Frustrating spins 1 on a 7-site fragment of the face-centred cubic lattice

All 7 sites have spin s = 1. H = Σ J Sᵢ·Sⱼ over 10 bonds:
J = 2 on 1–5, 3–7, 5–7
J = 1 on 2–3, 4–7, 6–7
J = x on 3–4, 3–5, 3–6, 4–6
As x rises from 0, bound the first point x* at which the ground state's total spin changes.

Bounds are rounded outwards (lower ones down, upper ones up), and the intercepts and slopes of the states' lines are rounded up. Percentages come from the printed bounds.

Write H = A + xB. For x ≤ 0, Lieb–Mattis applies to the sublattices {1,2,7} and {3,4,5,6}, of spins 3×1 = 3 and 4×1 = 4, so S = 1. Let E be the lowest energy with S = 1, and F that of the other 7 sectors. Certified diagonalization (<0.1 s) gives, at x = 0:
S | multiplets | energy ≥ | slope ⟨B⟩ ≤
0 | 36 | −11.348 | 0.722
1 | 91 | −12.164 | 3.529
2 | 105 | −11.610 | 3.295
3 | 84 | −10.501 | 3.261
4 | 49 | −8.677 | 3.580
The 3 sectors left out have energy ≥ −5.376.

Split B into solvable pieces, with S(…) summing spins:
  0.5 S(3,4,6)² ≥ 0
  S₃·S₅ ≥ −1×(1 + 1) = −2
Subtract the squares' s(s+1) terms, 1.5×2 = 3. So B ≥ −2 − 3 = −5. By Weyl, F ≥ −11.61 − 5x while E's state at x = 0 gives E ≤ −12.163 + 3.529x, so x* ≥ 0.553/8.529 ≥ 0.0648.

E and F are concave, so they lie above their chords and below their states' lines ⟨A⟩ + x⟨B⟩. The spin holds while one of E's lines is under F's chords, and has changed once one of F's lines is under E's chords. A coarse scan first finds the spin changed at x = 0.5, so start there.
x = 0.5: E ≥ −10.837 with line −10.831 − 0.009x, and F ≥ −11.038 (S = 0) with line −11.273 + 0.474x.
  −12.163 + 3.529x minus F's chord is −0.553 at 0 and 0.6395 at 0.5, so x* ≥ 0.5×0.553/1.1925 ≥ 0.23.
  −11.273 + 0.474x minus E's chord is 0.891 at 0 and −0.199 at 0.5, so x* ≤ 0.5×0.891/1.09 ≤ 0.41.
x = 0.3: E ≥ −11.155 with line −12.089 + 3.116x, and F ≥ −11.147 (S = 0) with line −11.328 + 0.608x.
  [0, 0.3] is safe: at worst, at 0.3, −11.154 < −11.147.
  −12.089 + 3.116x minus F's chord is −0.0072 at 0.3 and 0.507 at 0.5, so x* ≥ 0.3 + 0.2×0.0072/0.5142 ≥ 0.3028.
  −11.328 + 0.608x minus E's chord is 0.0094 at 0.3 and −0.187 at 0.5, so x* ≤ 0.3 + 0.2×0.0094/0.1964 ≤ 0.3096.
x = 0.313: E ≥ −11.1145 with line −12.0795 + 3.0833x, and F ≥ −11.1384 (S = 0) with line −11.3263 + 0.6004x.
  −12.0795 + 3.0833x minus F's chord is −0.00751 at 0.3 and 0.0239729 at 0.313, so x* ≥ 0.3 + 0.013×0.00751/0.0314829 ≥ 0.3031.
  −11.3263 + 0.6004x minus E's chord is 0.00882 at 0.3 and −0.0238748 at 0.313, so x* ≤ 0.3 + 0.013×0.00882/0.0326948 ≤ 0.3036.

So 0.3031 ≤ x* ≤ 0.3036. The width is 0.16% of the lower end, and Weyl's bound reached 21% of that end. To first order in x, S = 0 would cross at (−11.348 + 12.164)/(3.529 − 0.722) ≈ 0.291. Classical spins start to cant near 0.333. Further diagonalization finds a ground state with S = 0 at x = 0.305 and 0.5; S = 1 at x = 1, 1.5 and 2; S = 0 at x = 3, 5 and 10.